Mean-field theory and entanglement in the XYZ model on an open chain of three sites

Each site has a spin ½ with Pauli matrices X, Y, Z, and a string is a product of these. Is the lowest energy of a product of single-site states also a lower bound on the lowest eigenvalue E₀?
  (a) H = 2X₁X₂ + 2X₂X₃ + 4Y₁Y₂ + 2Y₂Y₃ + Z₁Z₂ + 2Z₂Z₃
  (b) H = −3X₁X₂ − 3X₂X₃ − 2Y₁Y₂ − 2Y₂Y₃ + Z₁Z₂ + Z₂Z₃
  (c) H = 2X₁X₂ + 2X₂X₃ + 4Y₁Y₂ + 4Y₂Y₃ + Z₁Z₂ + Z₂Z₃

Bounds are rounded outwards (lower ones down, upper ones up). Percentages come from the rounded numbers as printed.

(a) Such a product, with Bloch vectors (xᵢ, yᵢ, zᵢ), has the energy E = 2x₁x₂ + 2x₂x₃ + 4y₁y₂ + 2y₂y₃ + z₁z₂ + 2z₂z₃. Each vector has length at most 1, so with one Lagrange multiplier for each site,
  L = 4(x₁² + y₁² + z₁²) + 6(x₂² + y₂² + z₂²) + 2(x₃² + y₃² + z₃²) ≤ 12,
and completing the squares gives
  2E + L = 2(x₂ + x₃)² + 4(y₁ + y₂)² + 2(y₂ + y₃)² + 2(z₂ + z₃)² + (2x₁ + x₂)² + 3x₂² + (1/4)(4z₁ + z₂)² + (15/4)z₂².
So every product of single-site states, and every mixture of them, has E ≥ −6.

Now allow entanglement, and take the state (unnormalized, with Z = 1 on ↑):
  |↑↑↑⟩ + 4|↑↓↓⟩ − 7|↓↑↓⟩ + 4|↓↓↑⟩ on sites 1, 2 and 3, with ⟨X₁X₂⟩ = ⟨Z₁Z₂⟩ = ⟨X₂X₃⟩ = ⟨Z₂Z₃⟩ = −24/41, ⟨Y₁Y₂⟩ = ⟨Y₂Y₃⟩ = −32/41
This gives ⟨H⟩ = 2·(−24/41) + 2·(−24/41) + 4·(−32/41) + 2·(−32/41) − 24/41 + 2·(−24/41) = −360/41 ≤ −8.7804. That is 46% deeper than the bound on products. So mean-field theory gives no lower bound, and every ground state is entangled.

On any set of mutually anticommuting strings P, Σ⟨P⟩² ≤ 1, because the operator Σ⟨P⟩P has the mean Σ⟨P⟩² and squares to that same number. These inequalities can be added with weights. The weighted sets
  2 × {X₂X₃, Z₁Z₂}
  5 × {X₂X₃, Y₁Y₂}
  7 × {Y₁Y₂, Z₂Z₃}
  6 × {X₁X₂, Y₂Y₃}
  1 × {Y₂Y₃, Z₁Z₂}
add up to 6⟨X₁X₂⟩² + 7⟨X₂X₃⟩² + 12⟨Y₁Y₂⟩² + 7⟨Y₂Y₃⟩² + 3⟨Z₁Z₂⟩² + 7⟨Z₂Z₃⟩² ≤ 21. By Cauchy–Schwarz, with each squared coupling divided by its coefficient in that sum,
  ⟨H⟩² ≤ 21·(4/6 + 4/7 + 16/12 + 4/7 + 1/3 + 4/7) = 85,
so all states have ⟨H⟩ ≥ −√85 ≥ −9.2196.

Hence −9.2196 ≤ E₀ ≤ −8.7804, a gap of 5.0% of the trial energy's depth below the spectrum's mean (at 0). Numerically (uncertified) E₀ ≈ −8.8108, so the lower bound has 93% of the slack.

(b) Here E = −3x₁x₂ − 3x₂x₃ − 2y₁y₂ − 2y₂y₃ + z₁z₂ + z₂z₃. With
  L = 3(x₁² + y₁² + z₁²) + 6(x₂² + y₂² + z₂²) + 3(x₃² + y₃² + z₃²) ≤ 12,
we have
  2E + L = 3(x₁ − x₂)² + 3(x₂ − x₃)² + (1/3)(3y₁ − 2y₂)² + (1/3)(−2y₂ + 3y₃)² + (10/3)y₂² + (1/3)(3z₁ + z₂)² + (1/3)(z₂ + 3z₃)² + (16/3)z₂².
So every product of single-site states has E ≥ −6.

Now allow entanglement, and take the state:
  |↑↑↑⟩ − 4|↑↑↓⟩ − 6|↑↓↑⟩ + 4|↑↓↓⟩ − 4|↓↑↑⟩ + 6|↓↑↓⟩ + 4|↓↓↑⟩ − |↓↓↓⟩ on sites 1, 2 and 3, with ⟨X₁X₂⟩ = ⟨X₂X₃⟩ = 56/69, ⟨Y₁Y₂⟩ = ⟨Y₂Y₃⟩ = 40/69, ⟨Z₁Z₂⟩ = ⟨Z₂Z₃⟩ = −35/69
This gives ⟨H⟩ = −3·(56/69) − 3·(56/69) − 2·(40/69) − 2·(40/69) − 35/69 − 35/69 = −566/69 ≤ −8.2028. That is 37% deeper than the bound on products, so the ground state is entangled.

The weighted sets
  1 × {X₂X₃, Z₁Z₂}
  2 × {X₂X₃, Y₁Y₂}
  1 × {X₁X₂, Z₂Z₃}
  2 × {X₁X₂, Y₂Y₃}
add up to 3⟨X₁X₂⟩² + 3⟨X₂X₃⟩² + 2⟨Y₁Y₂⟩² + 2⟨Y₂Y₃⟩² + ⟨Z₁Z₂⟩² + ⟨Z₂Z₃⟩² ≤ 6. By Cauchy–Schwarz,
  ⟨H⟩² ≤ 6·(9/3 + 9/3 + 4/2 + 4/2 + 1 + 1) = 72,
so all states have ⟨H⟩ ≥ −6√2 ≥ −8.4853.

Hence −8.4853 ≤ E₀ ≤ −8.2028, a gap of 3.4% of the trial energy's depth below the spectrum's mean (at 0). Numerically E₀ ≈ −8.2262, so the lower bound has 92% of the slack.

(c) Here E = 2x₁x₂ + 2x₂x₃ + 4y₁y₂ + 4y₂y₃ + z₁z₂ + z₂z₃. With
  L = 4(x₁² + y₁² + z₁²) + 8(x₂² + y₂² + z₂²) + 4(x₃² + y₃² + z₃²) ≤ 16,
we have
  2E + L = 4(y₁ + y₂)² + 4(y₂ + y₃)² + (2x₁ + x₂)² + (x₂ + 2x₃)² + 6x₂² + (1/4)(4z₁ + z₂)² + (1/4)(z₂ + 4z₃)² + (15/2)z₂².
So every product of single-site states has E ≥ −8.

Now allow entanglement, and take the state:
  |↑↑↑⟩ + 4|↑↓↓⟩ − 6|↓↑↓⟩ + 4|↓↓↑⟩ on sites 1, 2 and 3, with ⟨X₁X₂⟩ = ⟨X₂X₃⟩ = −40/69, ⟨Y₁Y₂⟩ = ⟨Y₂Y₃⟩ = −56/69, ⟨Z₁Z₂⟩ = ⟨Z₂Z₃⟩ = −35/69
This gives ⟨H⟩ = 2·(−40/69) + 2·(−40/69) + 4·(−56/69) + 4·(−56/69) − 35/69 − 35/69 = −226/23 ≤ −9.8260. That is 23% deeper than the bound on products, so the ground state is entangled.

The weighted sets
  2 × {X₂X₃, Y₁Y₂}
  1 × {Y₁Y₂, Z₂Z₃}
  2 × {X₁X₂, Y₂Y₃}
  1 × {Y₂Y₃, Z₁Z₂}
add up to 2⟨X₁X₂⟩² + 2⟨X₂X₃⟩² + 3⟨Y₁Y₂⟩² + 3⟨Y₂Y₃⟩² + ⟨Z₁Z₂⟩² + ⟨Z₂Z₃⟩² ≤ 6. By Cauchy–Schwarz,
  ⟨H⟩² ≤ 6·(4/2 + 4/2 + 16/3 + 16/3 + 1 + 1) = 100,
so all states have ⟨H⟩ ≥ −10.

Hence −10 ≤ E₀ ≤ −9.8260, a gap of 1.8% of the trial energy's depth below the spectrum's mean (at 0). Numerically E₀ ≈ −9.8487, so the lower bound has 87% of the slack.